Shooting with a truncated series for a quadratic-plus-quartic potential in three dimensions

(a) A particle in three dimensions has H = −∇² + V with V = r⁴ + r² (ħ²/2m = 1). E₀ is its lowest energy. Enclose E₀ with a few terms of a Taylor series.
(b) E₀ is its lowest energy with angular momentum ℓ = 2. The rest is as in (a).
(c) E₀ is its lowest energy with angular momentum ℓ = 3. The rest is as in (a).

(a) The ground state has no node, so work among radial states. Here ∇²ψ = ψ″ + 2ψ′/r, with weight r².

Solve (H − E)Pφ = 0 by a series P = Σcₙrⁿ with c₀ = 1, and cut it off, leaving (H − E)Pφ = Rφ. If P > 0 and R ≥ 0, Barta's inequality gives E₀ ≥ E. If R ≤ 0 up to a first zero of P, then Pφ cut off there is a trial state, and E₀ ≤ E.

With E = 22/5 and φ = e^(−5r²/4), n(n + 1)cₙ = (5n − 69/10)cₙ₋₂ − (21/4)cₙ₋₄ + cₙ₋₆. So c₂ = (31/10)/6 = 31/60 and c₄ = (4061/600 − 21/4)/20 = 911/12000. Stopping there,
  P = 911r⁴/12000 + 31r²/60 + 1 > 0
  R = 911r⁸/12000 + 5669r⁶/48000 + 1647r⁴/40000 ≥ 0
so E₀ ≥ 22/5 = 4.4.

With E = 5 and φ = e^(−r²), n(n + 1)cₙ = (4n − 7)cₙ₋₂ − 3cₙ₋₄ + cₙ₋₆. So c₂ = 1/6 and c₄ = (3/2 − 3)/20 = −3/40. Stopping there,
  P(3) = 1 + 3/2 − 243/40 < 0
  −R = 3r⁸/40 − 47r⁶/120 + 31r⁴/40 = (3/40)r⁴(r² − 47/18)² + 1139r⁴/4320 ≥ 0 up to r = 3
so E₀ ≤ 5.

So 4.40 ≤ E₀ ≤ 5.00, a gap of 13% of the zero-point energy. Numerically (uncertified) E₀ ≈ 4.649. On the same scale the lower bound misses it by 5.4%, and the upper by 7.6%.

(b) Writing ψ = r²Yf(r), with Y a spherical harmonic, makes f a radial function in 7 dimensions, with ∇²f = f″ + 6f′/r and weight r⁶.

With E = 11 and φ = e^(−5r²/4), n(n + 5)cₙ = (5n − 7/2)cₙ₋₂ − (21/4)cₙ₋₄ + cₙ₋₆. So c₂ = (13/2)/14 = 13/28 and c₄ = (429/56 − 21/4)/36 = 15/224. Stopping there,
  P = 15r⁴/224 + 13r²/28 + 1 > 0
  R = 15r⁸/224 + 101r⁶/896 + 151r⁴/448 ≥ 0
so E₀ ≥ 11.

With E = 64/5 and φ = e^(−r²), n(n + 5)cₙ = (4n − 34/5)cₙ₋₂ − 3cₙ₋₄ + cₙ₋₆. So c₂ = (6/5)/14 = 3/35 and c₄ = (138/175 − 3)/36 = −43/700. Stopping there,
  P(3) = 1 + 27/35 − 3483/700 < 0
  −R = 43r⁸/700 − 27r⁶/100 + 549r⁴/1750 = (43/700)r⁴(r² − 189/86)² + 10251r⁴/602000 ≥ 0 up to r = 3
so E₀ ≤ 64/5 = 12.8.

So 11.00 ≤ E₀ ≤ 12.80, a gap of 14% of the height above the bottom of the well. Numerically (uncertified) E₀ ≈ 12.486. On the same scale the lower bound misses it by 12%, and the upper by 2.5%.

(c) Writing ψ = r³Yf(r), with Y a spherical harmonic, makes f a radial function in 9 dimensions, with ∇²f = f″ + 8f′/r and weight r⁸.

With E = 33/2 and φ = e^(−3r²/2), n(n + 7)cₙ = (6n − 3/2)cₙ₋₂ − 8cₙ₋₄ + cₙ₋₆. So c₂ = (21/2)/18 = 7/12 and c₄ = (105/8 − 8)/44 = 41/352. Stopping there,
  P = 41r⁴/352 + 7r²/12 + 1 > 0
  R = 41r⁸/352 − 23r⁶/66 + 743r⁴/2112 = (41/352)r⁴(r² − 184/123)² + 23677r⁴/259776 ≥ 0
so E₀ ≥ 33/2 = 16.5.

With E = 35/2 and φ = e^(−5r²/4), n(n + 7)cₙ = (5n − 5)cₙ₋₂ − (21/4)cₙ₋₄ + cₙ₋₆. So c₂ = 5/18, c₄ = (25/6 − 21/4)/44 = −13/528 and c₆ = (−325/528 − 35/24 + 1)/78 = −63/4576. Stopping there,
  P(3) = 1 + 5/2 − 351/176 − 45927/4576 < 0
  −R = 63r¹⁰/4576 − 2617r⁸/54912 + 6163r⁶/82368 = (63/4576)r⁶(r² − 2)² + 37r⁸/4992 + 1627r⁶/82368 ≥ 0 up to r = 3
so E₀ ≤ 35/2 = 17.5.

So 16.50 ≤ E₀ ≤ 17.50, a gap of 5.9% of the height above the bottom of the well. Numerically (uncertified) E₀ ≈ 16.904. On the same scale the lower bound misses it by 2.4%, and the upper by 3.5%.